Two-mode Dicke model of 50 qubits

N = 50 qubits with Pauli matrices X, Y, Z couple to two untruncated modes through q = a + a†, q′ = b + b† and y = ΣXᵢ/√N. In units of a's quantum,
H = a†a + 2.25b†b + 0.5ΣZᵢ + 0.6qy + 0.5q′y.
Enclose the ground energy E over all spin sectors, and ⟨q²⟩.

Bounds are rounded outwards (lower ones down, upper ones up), and product states' energies are rounded up. Gaps come from the printed numbers.

With |A|² = A†A, a†a = |a − a†|²/4 + q²/4 − 1/2, so the commuting coordinates x = (q, q′, y) have the potential xᵀKx/4, with K = [1, 0, 1.2; 0, 2.25, 1; 1.2, 1, 0]. The qubits' splitting is Δ = 1. If their total spin were an oscillator (Holstein–Primakoff), the squared frequencies would be the eigenvalues of diag(1, 2.25, 1)(K + diag(0, 0, 1)), so z³ − 7.0625z² + 7.435z + 4.4775 = 0 and z ≈ −0.423, 1.90, 5.59. A negative root means that ⟨X⟩ = 0 is unstable at large N, so there is no estimate. A product state with ⟨X⟩ = 0.848, and each mode in its best Gaussian state, gives E ≤ −30.1887. Ritz's method on 19065 permutation-symmetric states about it gives E ≤ −30.2473, a gain of C ≈ 0.0586.

From below, subtract |A|²/4 for one operator A on each mode and each qubit, as if the ground state were a Gaussian in x.
For a: A = (a − a†) + 0.903q − 0.022q′ + 1.07y. Its commutator leaves (0.903 − 1)/2 = −0.0485.
For b: A = 1.5(b − b†) − 0.034q + 1.49q′ + 0.621y. Its commutator leaves (2.235 − 2.25)/2 = −0.0075.
For a qubit: A = −icY + 1.374(X − y/√50) + (0.427q + 0.165q′ + 0.595y)/√50. Its own X has the weight 1.374 + (0.595 − 1.374)/50 = 1.35842, so c = 1/1.35842 ≈ 0.736149 makes the commutator supply 0.5Z. In the sum over the group, Σ(X − y/√N)² = N − y² and its cross terms cancel, so the group costs 50(c² + 1.374²)/4 ≤ 30.3724.
Let W's rows be the linear forms in x that end each A. What is left of K is
K + diag(0, 0, 1.374²) − WᵀW = [0.001106, 0.000071, 0.000839; 0.000071, 0.002191, 0.000075; 0.000839, 0.000075, 0.00331].
That is positive semidefinite, with the nonzero pivots 0.0011, 0.0022, 0.0027, so E ≥ −0.0485 − 0.0075 − 30.3724 = −30.4284.

With more digits, and with parts of W left out:
restriction | lower bound | gap/C | time
no x in the modes' A (adiabatic) | −31.814 | 27 | 10 ms
W diagonal | −32.003 | 30 | 10 ms
no q or q′ in the qubits' A | −30.462 | 3.7 | 20 ms
no y in the modes' A | −30.797 | 9.4 | 20 ms
no restriction | −30.3979 | 2.6 | 20 ms

Re-optimized squares give H + 0.05q² ≥ −28.3459 and H − 0.01q² ≥ −30.9474. Subtracting E ≤ −30.2473 and dividing shows 38.028 ≤ ⟨q²⟩ ≤ 70.01 in the ground state, where a's vacuum has 1.

With one thing changed, and C taken afresh in each row:
change | product state's ⟨X⟩ | its energy | oscillator estimate | E | gap/C
mode–qubit couplings × 0.25 | 0 | −25.0000000 | −25.0166755 | [−25.0166670, −25.0166639] | 1.9e-4
× 0.5 | 0 | −25.00000 | −25.07682 | [−25.07656, −25.07645] | 0.0014
× 0.75 | 0.332 | −25.042 | unstable | [−25.327, −25.295] | 0.13
× 1.5 | 0.972 | −55.948 | unstable | [−56.057, −55.961] | 7.4
× 2 | 0.991 | −95.8804 | unstable | [−95.9447, −95.8853] | 12
each N × 4 | 0.848 | −120.755 | unstable | [−120.963, −120.812] | 2.6
each N × 20 | 0.848 | −603.775 | unstable | [−603.984, −603.833] | 2.6